Density-matrix bounds for trans-hex-3-ene-1,5-diyne (C₆H₄) as the C1–C2 bond stretches, (6e, 6o)

The model geometry is planar C2h, with these bond lengths in Å: C1–C2, C5–C6 1.20; C2–C3, C4–C5 1.40; C3–C4 1.34; C1–H1, C6–H4 1.05; C3–H2, C4–H3 1.08. Angles: C2–C1–H1 180°, C1–C2–C3 180°, C4–C5–C6 180°, C5–C6–H4 180°, C2–C3–C4 123°, H2–C3–C4 121°. Dihedral: C2–C3–C4–C5 180°. From there C1–C2 is set to r = 1, 1.2, 1.4, 1.7, 2, 2.4 and 3 Å, the pieces moving rigidly. At each point H is the Coulomb Hamiltonian of 6 electrons in the 6 natural orbitals of a ¹A′ CASSCF/6-31G solution, with 17 inner orbitals (15 a′, 2 a″) kept full. This finite model is defined by its integrals in double precision, and its lower bounds say nothing about the continuum.

Orbitals at 1.2 Å (Cs labels; main atomic weights):
1 (a′): σ(C1–C2); C1 2p 29%, C2 2p 28%, C2 2s 21%
2 (a″): π(C1–C2); C1 2p 50%, C2 2p 47%
3 (a′): in-plane π(C1–C2); C1 2p 51%, C2 2p 49%
4 (a′): in-plane π*(C1–C2); C1/C2 2p 98%
5 (a″): π*(C1–C2); C1 2p 49%, C2 2p 46%
6 (a′): σ*(C1–C2); C2 2s 38%, C1 2s 36%

E(r) is H's lowest singlet eigenvalue, in millihartree (mEh) from −229.302 hartree. The correlation energy will mean its depth below the restricted Hartree–Fock solution of H that is reached from Φ, the closed-shell determinant of these orbitals with most weight in that state. How do the lower bounds hold up along this path, and do MP2 or coupled cluster fall below them?

Energy bounds are rounded outwards (lower ones down, upper ones up), and MP2, CCSD and CCSD(T) energies towards E. The bounds' gaps, and the percentages that follow, come from the printed numbers.

⟨H⟩ is linear in the one- and two-electron density matrices (the moments), so its minimum under conditions that every state obeys is a lower bound, here certified in interval arithmetic. The minimizing moments are called the optimum. With annihilators a, occupations n = a†a and their total N, ⟨B†B⟩ ≥ 0 for any linear combination B of monomials aa (D), a†a† (Q) or a†a (G). For aaa (T1) or a†aa (T2), the three-electron terms cancel in ⟨B†B + BB†⟩ ≥ 0. The moments are spin-invariant, and obey the sum rules ⟨X(N − 6)⟩ = ⟨XS_z⟩ = 0 for X = 1 or a†a.

Full CI gives the trial state Ψ (¹A′), which is numerically exact, so the gaps below are the lower bounds' own slack.
r | natural occupations | weight of Φ | correlation energy | E ≤
1 Å | 1.99 1.96 1.96 0.04 0.04 0.01 | 0.96 | 79.6 | 44.902
1.2 Å | 1.98 1.94 1.94 0.06 0.06 0.02 | 0.93 | 105 | −105.763
1.4 Å | 1.97 1.90 1.90 0.10 0.10 0.03 | 0.89 | 137 | −70.856
1.7 Å | 1.93 1.78 1.77 0.23 0.22 0.08 | 0.76 | 198 | 60.86
2 Å | 1.81 1.52 1.51 0.49 0.48 0.20 | 0.51 | 247 | 167.47
2.4 Å | 1.53 1.21 1.21 0.79 0.79 0.48 | 0.23 | 315 | 232.343
3 Å | 1.21 1.06 1.06 0.94 0.94 0.80 | 0.10 | 230 | 253.900

Lower bounds, with each gap as a share of the correlation energy:
r | DQ | DQG | DQG+T1 | DQG+T1+T2
1 Å | −254 (376%) | 42.13 (3.5%) | 43.284 (2.0%) | 44.593 (0.39%)
1.2 Å | −544 (417%) | −110.21 (4.2%) | −108.59 (2.7%) | −106.454 (0.66%)
1.4 Å | −681 (445%) | −78.26 (5.4%) | −75.53 (3.4%) | −72.231 (1.0%)
1.7 Å | −852 (461%) | 47.80 (6.6%) | 53.23 (3.9%) | 57.92 (1.5%)
2 Å | −1032 (486%) | 153.17 (5.8%) | 160.30 (2.9%) | 164.40 (1.2%)
2.4 Å | −1247 (470%) | 221.92 (3.3%) | 228.61 (1.2%) | 230.963 (0.44%)
3 Å | −1472 (750%) | 251.06 (1.2%) | 253.225 (0.29%) | 253.502 (0.17%)
mean seconds | 0.02 | 0.05 | 0.08 | 0.4

Next is the DQG optimum, uncertified. An eigenvalue is the least value of a condition's mean square over B with coefficients of norm 1 (– if above −10⁻⁵).
r | DQG gap | largest difference from Ψ's occupations | T1 eigenvalue | T2 eigenvalue | gap closed by T1
1 Å | 2.772 | 0.0019 | −0.0022 | −0.0029 | 42%
1.2 Å | 4.447 | 0.0051 | −0.0034 | −0.0047 | 36%
1.4 Å | 7.404 | 0.012 | −0.0041 | −0.0061 | 37%
1.7 Å | 13.06 | 0.0068 | −0.023 | −0.033 | 42%
2 Å | 14.30 | 0.021 | −0.030 | −0.054 | 50%
2.4 Å | 10.423 | 0.065 | −0.089 | −0.14 | 64%
3 Å | 2.84 | 0.083 | −0.11 | −0.21 | 76%

At 1.2 Å, Ψ has the leading weights |222000⟩ 0.933, |211110⟩ 0.019, |220200⟩ 0.016 (digits are occupations of that point's natural orbitals, in order). The DQG optimum violates T2, for example on orbitals 1 [σ(C1–C2)], 2 [π(C1–C2)], 4 [in-plane π*(C1–C2)], 5 [π*(C1–C2)] and 6 [σ*(C1–C2)]. Take B₁ = a†₄↓a₅↑a₂↑ and B₂ = a†₄↓a₆↑a₁↑ (braces are anticommutators).
rounded mean of | Ψ | DQG
{B₁†, B₁} = n₂↑(1−n₄↓)n₅↑ + (1−n₂↑)n₄↓(1−n₅↑) = n₄↓ − n₂↑n₄↓ + n₂↑n₅↑ − n₄↓n₅↑ | 0.0012 | 0.0010
{B₂†, B₂} = n₁↑(1−n₄↓)n₆↑ + (1−n₁↑)n₄↓(1−n₆↑) | 0.0014 | 0.0004
{B₁†, B₂} = [(1−n₄↓) + n₄↓]a†₂↑a†₅↑a₆↑a₁↑ = a†₂↑a†₅↑a₆↑a₁↑ | 0.0007 | 0.0014
In the last column the cross term's size exceeds the Cauchy–Schwarz limit √(0.0010×0.0004) = 0.0006. For B = B₁ − B₂, ⟨B†B + BB†⟩ = 0.0010 + 0.0004 − 2×0.0014 = −0.0014, against 0.0012 in Ψ. Alone, this 2×2 block gives E ≥ −110.19, closing 0.4% of the gap.

That optimum also violates T1, for example on orbitals 2 [π(C1–C2)], 3 [in-plane π(C1–C2)], 4 [in-plane π*(C1–C2)] and 5 [π*(C1–C2)]. Take B₁ = a₅↑a₄↑a₃↓ and B₂ = a₅↓a₅↑a₂↑.
rounded mean of | Ψ | DQG
{B₁†, B₁} = n₃↓n₄↑n₅↑ + (1−n₃↓)(1−n₄↑)(1−n₅↑) = 1 − n₃↓ − n₄↑ − n₅↑ + n₃↓n₄↑ + n₃↓n₅↑ + n₄↑n₅↑ | 0.0074 | 0.0076
{B₂†, B₂} = n₂↑n₅↑n₅↓ + (1−n₂↑)(1−n₅↑)(1−n₅↓) | 0.0009 | −0.0002
{B₁†, B₂} = −[n₅↑ + (1−n₅↑)]a†₃↓a†₄↑a₅↓a₂↑ = −a†₃↓a†₄↑a₅↓a₂↑ | −0.0014 | −0.0033
The last column's −0.0002 for B₂ is already impossible, and the cross term makes it worse. For B = B₁ + 2B₂, ⟨B†B + BB†⟩ = 0.0076 − 4×0.0002 − 4×0.0033 = −0.0064, against 0.0054 in Ψ. Alone, this 2×2 block gains next to nothing.

At 2 Å, where the DQG gap is largest in mEh, Ψ has the leading weights |222000⟩ 0.508, |220200⟩ 0.104, |211110⟩ 0.101. The DQG optimum violates T1, for example on orbitals 3 [in-plane π(C1–C2)], 4 [in-plane π*(C1–C2)] and 6 [σ*(C1–C2)]. Take B₁ = a₆↓a₆↑a₄↑ and B₂ = a₄↑a₃↓a₃↑.
rounded mean of | Ψ | DQG
{B₁†, B₁} = n₄↑n₆↑n₆↓ + (1−n₄↑)(1−n₆↑)(1−n₆↓) = 1 − n₄↑ − n₆↑ − n₆↓ + n₄↑n₆↑ + n₄↑n₆↓ + n₆↑n₆↓ | 0.675 | 0.718
{B₂†, B₂} = n₃↑n₃↓n₄↑ + (1−n₃↑)(1−n₃↓)(1−n₄↑) | 0.003 | 0.002
{B₁†, B₂} = [n₄↑ + (1−n₄↑)]a†₆↑a†₆↓a₃↓a₃↑ = a†₆↑a†₆↓a₃↓a₃↑ | −0.043 | −0.103
In the last column the cross term's size exceeds the Cauchy–Schwarz limit √(0.718×0.002) = 0.038. For B = B₁ + 5B₂, ⟨B†B + BB†⟩ = 0.718 + 25×0.002 − 10×0.103 = −0.262, against 0.320 in Ψ. Alone, this 2×2 block gives E ≥ 153.41, closing 1.7% of the gap.

That optimum also violates T2, for example on orbitals 1 [σ(C1–C2)], 2 [π(C1–C2)], 4 [in-plane π*(C1–C2)], 5 [π*(C1–C2)] and 6 [σ*(C1–C2)]. Take B₁ = a†₄↓a₅↑a₁↑ and B₂ = a†₄↓a₆↑a₂↑.
rounded mean of | Ψ | DQG
{B₁†, B₁} = n₁↑(1−n₄↓)n₅↑ + (1−n₁↑)n₄↓(1−n₅↑) = n₄↓ − n₁↑n₄↓ + n₁↑n₅↑ − n₄↓n₅↑ | 0.133 | 0.184
{B₂†, B₂} = n₂↑(1−n₄↓)n₆↑ + (1−n₂↑)n₄↓(1−n₆↑) | 0.081 | 0.018
{B₁†, B₂} = [(1−n₄↓) + n₄↓]a†₁↑a†₅↑a₆↑a₂↑ = a†₁↑a†₅↑a₆↑a₂↑ | −0.067 | −0.077
In the last column the cross term's size exceeds the Cauchy–Schwarz limit √(0.184×0.018) = 0.058. For B = B₁ + 2B₂, ⟨B†B + BB†⟩ = 0.184 + 4×0.018 − 4×0.077 = −0.052, against 0.189 in Ψ. Alone, this 2×2 block gives E ≥ 153.28, closing 0.8% of the gap.

At 3 Å, Ψ has the leading weights |211110⟩ 0.110, |222000⟩ 0.102, |121101⟩ 0.086. The DQG optimum violates T1, for example on orbitals 1 [σ(C1–C2)], 2 [π(C1–C2)], 3 [in-plane π(C1–C2)] and 6 [σ*(C1–C2)]. Take B₁ = a₃↓a₃↑a₁↑, B₂ = a₂↓a₂↑a₁↑ and B₃ = a₆↓a₆↑a₁↑.
rounded mean of | Ψ | DQG
{B₁†, B₁} = n₁↑n₃↑n₃↓ + (1−n₁↑)(1−n₃↑)(1−n₃↓) = 1 − n₁↑ − n₃↑ − n₃↓ + n₁↑n₃↑ + n₁↑n₃↓ + n₃↑n₃↓ | 0.347 | 0.233
{B₂†, B₂} = n₁↑n₂↑n₂↓ + (1−n₁↑)(1−n₂↑)(1−n₂↓) | 0.347 | 0.223
{B₃†, B₃} = n₁↑n₆↑n₆↓ + (1−n₁↑)(1−n₆↑)(1−n₆↓) | 0.001 | 0.035
{B₁†, B₂} = [n₁↑ + (1−n₁↑)]a†₃↑a†₃↓a₂↓a₂↑ = a†₃↑a†₃↓a₂↓a₂↑ | 0.000 | −0.061
{B₁†, B₃} = [n₁↑ + (1−n₁↑)]a†₃↑a†₃↓a₆↓a₆↑ = a†₃↑a†₃↓a₆↓a₆↑ | −0.009 | −0.117
{B₂†, B₃} = [n₁↑ + (1−n₁↑)]a†₂↑a†₂↓a₆↓a₆↑ = a†₂↑a†₂↓a₆↓a₆↑ | −0.006 | −0.116
For B = B₁ + B₂ + 2B₃, the last column gives ⟨B†B + BB†⟩ = 0.233 + 0.223 + 4×0.035 − 2×0.061 − 4×0.117 − 4×0.116 = −0.458, against 0.638 in Ψ. Alone, this 3×3 block, the better of two tried, gives E ≥ 251.18, closing 4.2% of the gap.

MP2, CCSD (iterated from the CISD amplitudes) and CCSD(T) are floating-point values for the same H, on the restricted Hartree–Fock solution that Φ relaxes to. A value below a lower bound is marked with the first rung that shows it. A – means that the method was not run, the reference being too poor, or did not converge. Unmarked values lie above E.
r | HOMO–LUMO gap (hartree) | MP2 | CCSD | CCSD(T)
1 Å | 0.97 | 53.9 | 45.32 | 45.32
1.2 Å | 0.75 | −96.8 | −104.64 | −104.64
1.4 Å | 0.59 | −64.0 | −68.4 | −68.4
1.7 Å | 0.44 | 82.8 | 66.3 | 62.54
2 Å | 0.41 | 348.5 | 182.9 | 71.9 < DQG
2.4 Å | 0.27 | 498.0 | – | –
3 Å | 0.18 | 374.6 | 286.2 | 285.9
CCSD(T) is below this H's exact energy at 2 Å, by at least 164.40 − 71.9 = 92.5 mEh (37% of the correlation energy).

One point's lower bound and another's upper bound enclose E(3 Å) − E(1.2 Å), which the trial energies put at 359.663.
conditions | at least | at most | width over that
DQG | 251.06 − (−105.763) = 356.823 | 253.900 − (−110.21) = 364.11 | 2.0%
DQG+T1 | 253.225 − (−105.763) = 358.988 | 253.900 − (−108.59) = 362.49 | 0.97%
DQG+T1+T2 | 253.502 − (−105.763) = 359.265 | 253.900 − (−106.454) = 360.354 | 0.30%
DQG proves that 1.2 Å is the lowest of these points in this orbital space, whereas DQ cannot rule out 1 Å, 1.4 Å, 1.7 Å, 2 Å, 2.4 Å or 3 Å.